Certified correlations of the spin-½ Heisenberg double comb

Each cell n ∈ ℤ has spins aₙ, bₙ and cₙ of length ½ (ħ = 1), and

H = Σₙ [bₙ·bₙ₊₁ + 0.5 (aₙ·bₙ + bₙ·cₙ)].

Bound the mean of O = cₙ·aₙ₊₂, averaged over n, in every ground state, and then other correlations.

Bounds, including those on probabilities, are rounded outwards (lower ones down, upper ones up). Widths and probabilities come from the printed bounds.

The spectrum of O runs from −0.75 to 0.25. A matrix-product state of bond dimension χ = 48 has energy at most U = −0.7077 per cell. A ground state of H is a trial state for H + tΣₙO, so if that operator's energy is at least L(t), then t⟨O⟩ ≥ L(t) − U.

For t = 0.25, that operator is the sum of the translates of

K = 0.5 b₁·b₂ + 0.5 b₂·b₃ + 0.25 a₂·b₂ + 0.25 a₃·b₃ + 0.25 b₁·c₁ + 0.25 b₂·c₂ + 0.25 c₁·a₃.

The sectors of K begin at −0.7978 for total spin ½, −0.7977 for 3/2, −0.431 for 5/2 and 0.5625 for 7/2. So ⟨O⟩ ≥ (−0.798 + 0.7077)/0.25 ≥ −0.362.

Averaged over translations, any state's density matrix on the consecutive sites a₁, b₁, c₁, a₂, b₂, c₂, a₃, b₃, c₃, a₄, b₄ (written a₁…b₄) has equal marginals on its first and last eight spins. Minimizing the energy over all such matrices, at round values of t picked with hindsight from the optimization below, gives:

t | L(t) | ⟨O⟩
−10 | −3.196 | ≤ 0.249
−5 | −1.949 | ≤ 0.249
−2 | −1.206 | ≤ 0.250
0.05 | −0.7125 | ≥ −0.096
0.1 | −0.7012 | ≥ 0.065
0.2 | −0.7066 | ≥ 0.005

With t optimized for each side, and shown rounded, the interval closes as follows. Each row rests on separate certificates, which are not printed. At infinite t, H drops out, which leaves a bound on O alone, such as an end of its spectrum. Any |t| of 100 or more is also shown as infinite. Widths are fractions of the operator's spectral range.

best cluster tried of each length, by L(0) | L(0) | best t (lower, upper) | ⟨O⟩ | width | time
b₁…b₃ | −0.75001 | 0.125, −∞ | −0.089 to 0.25 | 34% | 0.09 s
a₁…b₃ | −0.75001 | 0.138, −∞ | −0.071 to 0.25 | 32% | 0.1 s
b₁…a₄ | −0.736 | 0.129, −∞ | 0.008 to 0.25 | 24% | 0.3 s
b₁…b₄ | −0.731 | 0.1239, −∞ | 0.050 to 0.25 | 20% | 0.8 s
a₁…b₄ | −0.724 | 0.1374, −3.5 | 0.104 to 0.249 | 15% | 3 s

Without any U, a₁…b₄ allows −0.75 to 0.25; with U = −0.49999 (χ = 1), −0.75 to 0.25; with U = −0.691 (χ = 2), −0.015 to 0.25; with U = −0.7 (χ = 4), 0.048 to 0.25; with U = −0.7057 (χ = 8), 0.089 to 0.249.

The same method bounds other means. The last two columns, from the density matrix that gives L(0) and from the trial state, are uncertified.

operator | spectral range | proved on a₁…b₄ | width | at L(0) | trial state
bₙ·bₙ₊₁ | 1 | −0.419 to −0.275 | 14% | −0.355 | −0.330
aₙ·bₙ | 1 | −0.479 to −0.253 | 23% | −0.369 | −0.378
cₙ·aₙ₊₁ | 1 | −0.522 to −0.137 | 39% | −0.333 | −0.296
aₙ·cₙ | 1 | 0.177 to 0.25 | 7.3% | 0.250 | 0.250
bₙ·aₙ₊₁ | 1 | 0.169 to 0.248 | 7.9% | 0.226 | 0.215
cₙ·aₙ₊₂ | 1 | 0.104 to 0.249 | 15% | 0.228 | 0.201
aₙ·cₙ₊₁ | 1 | −0.522 to −0.137 | 39% | −0.333 | −0.295
bₙ·aₙ₊₂ | 1 | −0.303 to −0.096 | 21% | −0.207 | −0.171
bₙ·bₙ₊₂ | 1 | 0.110 to 0.246 | 14% | 0.208 | 0.154

These averages over n have consequences. The spins bₙ and bₙ₊₁ are entangled for at least some n, as −0.275 < −0.25, the limit for separable states, and form a singlet with mean probability 52.5 to 66.9%. The spins aₙ and bₙ are entangled for at least some n, as −0.253 < −0.25, and form a singlet with mean probability 50.3 to 72.9%.